The best shape of cluster for the spinless t–V model on the simple cubic lattice at n = 2/5

Spinless fermions move on an infinite three-dimensional lattice. The bond vectors, in the lattice basis, are (1,0,0), (0,1,0), (0,0,1). Each site has six bonds.

  H = Σ_bonds [−t T_ij + V n_i n_j],

with T_ij = c†_i c_j + h.c. and n_i = c†_i c_i. Here t = 1 and V = 2. There are n = 2/5 fermions per site, and e is the ground-state energy per site.

Which of these clusters of five sites gives the highest lower bound on e? Sites are named by position, so 100 is the site at (1,0,0).
  (a) 000 001 002 011 111
  (b) 000 001 010 101 110
  (c) 001 010 011 012 021
  (d) 000 001 010 011 100

Bounds are rounded outwards (lower ones down, upper ones up). Gaps come from the printed numbers.

Averaging a ground state over the lattice's symmetries keeps its energy and gives equivalent terms equal means. So if a cluster operator h has the same total coefficient, for each type of term, as one cell of H − μ Σ n_i, then e − 0.4μ = ⟨h⟩, which is at least the lowest level λ of h over all sectors of particle number. Each bound has its own best μ, and a cluster's means refer to a mixture of the lowest states of h with the right density. A cell has three bonds, so with the sites numbered as listed, equal weights are:
cluster | bonds | shape | weight of a bond | of a site
(a) | 12 23 24 45 | tree | 3/4 | 1/5
(b) | 12 13 24 35 | path | 3/4 | 1/5
(c) | 13 23 34 35 | star | 3/4 | 1/5
(d) | 12 13 15 24 34 | 4-ring, one dangling site | 3/5 | 1/5

Upper bounds come from trial states. Uncorrelated sites, filled at random, have energy 0.96. A Hartree–Fock state in a doubled cell (densities that differ by up to 0.64 on equivalent sites) gives e ≤ −0.3457. Separate rods holding 13/18 of the bonds, in matrix-product states of bond dimension 50, give e ≤ −0.1527. A gap is the distance from a lower bound to −0.3457, relative to the energy 0.96 + 0.3457 = 1.3057 gained over the uncorrelated sites.

Each bound is at its best μ. N lists the particle numbers in one optimal mixture, with uncertified probabilities.
cluster | equal weights | optimized weights | gap | N | seconds
(a) | −1.6758 | −1.3532 | 77% | 1 (0.27), 2 (0.46), 3 (0.27) | <0.1
(b) | −1.8780 | −1.6971 | 104% | 2 | <0.1
(c) | −1.1514 | −1.1452 | 61% | 1 (0.67), 4 (0.33) | <0.1
(d) | −1.4184 | −1.1230 | 60% | 1 (0.163), 2 (0.674), 3 (0.163) | <0.1

Cluster (d) is best after optimization, while with equal weights (c) is best. Here a cluster with more bonds always gives the better optimized bound. Reweighting helps (a) most, by 0.3226.

The weights of (b), at μ = 0, round to
  h = −2.32(T_12 + T_13)/2 − 0.68(T_24 + T_35)/2 + 3.68(n_1 n_2 + n_1 n_3)/2 + 2.32(n_2 n_4 + n_3 n_5)/2 + 0.11 n_1 − 0.05(n_2 + n_3)/2 − 0.06(n_4 + n_5)/2.
With 0, 1, 2, … fermions the lowest levels are about 0.00, −1.64, −1.697, −1.28, 0.92, 6.00. The proved minimum gives e ≥ −1.6971.

The weights of (c), at μ = 2.297, round to
  h = −3(T_13 + T_23 + T_34 + T_35)/4 + 6(n_1 n_3 + n_2 n_3 + n_3 n_4 + n_3 n_5)/4 − 1.581(n_1 + n_2 + n_4 + n_5)/4 − 0.716 n_3.
The levels are about 0.00, −2.064, −1.81, −1.86, −2.064, 3.70. The proved minimum gives e ≥ −2.0642 + 2.297 × 0.4 = −1.1454. A separate certificate, not shown, has less rounded coefficients, and its own minimum over all particle numbers gives −1.1452.

For (d), at μ = 1.99, h is the sum over rows of the coefficient times the average of the operators.
operators | equal share | mean at equal shares (uncertified) | optimized coefficient, rounded
T_ij, total −3:
  T_12, T_13 | 2/5 | 0.26 | −1.57
  T_15 | 1/5 | 0.87 | −0.2
  T_24, T_34 | 2/5 | 0.63 | −1.23
n_i n_j, total 6:
  n_1 n_2, n_1 n_3 | 2/5 | 0.04 | 2.71
  n_1 n_5 | 1/5 | 0.03 | 1.25
  n_2 n_4, n_3 n_4 | 2/5 | 0.01 | 2.04
n_i, total −1.99:
  n_1 | 1/5 | 0.37 | −0.64
  n_2, n_3 | 2/5 | 0.21 | −0.99
  n_4 | 1/5 | 0.57 | −0.2
  n_5 | 1/5 | 0.64 | −0.16
The levels are about 0.00, −1.918, −1.921, −1.917, −0.01, 4.01. The proved minimum gives e ≥ −1.9209 + 1.99 × 0.4 = −1.1249. A separate certificate with less rounded coefficients gives −1.1230. Equal weights let ⟨T_15⟩ exceed ⟨T_12⟩ by 0.61, and the optimum brings both to about 0.46.

The gap 0.7773 of (d) splits among the terms of H by the difference of their uncertified means:
term | coefficient per site | mean in the bound | in the best trial state | part of the gap
T_ij | −3 | 0.4634 | 0.2086 | 0.764
n_i n_j | 6 | 0.0446 | 0.0467 | 0.013

Two shapes can share H, each adding its own λ. Pairing (d) with (c) gives −1.1222, and pairing it with (a) or (b) gains nothing at this precision.

Result: −1.1222 ≤ e ≤ −0.3457, a gap of 59%. The lower bound comes from pairing (d) with (c), by a separate certificate that is not shown.

With V tripled, the optimized bounds become (a) −1.1208, (b) −1.4833, (c) −1.0372 and (d) −0.8295, so the lead is unchanged.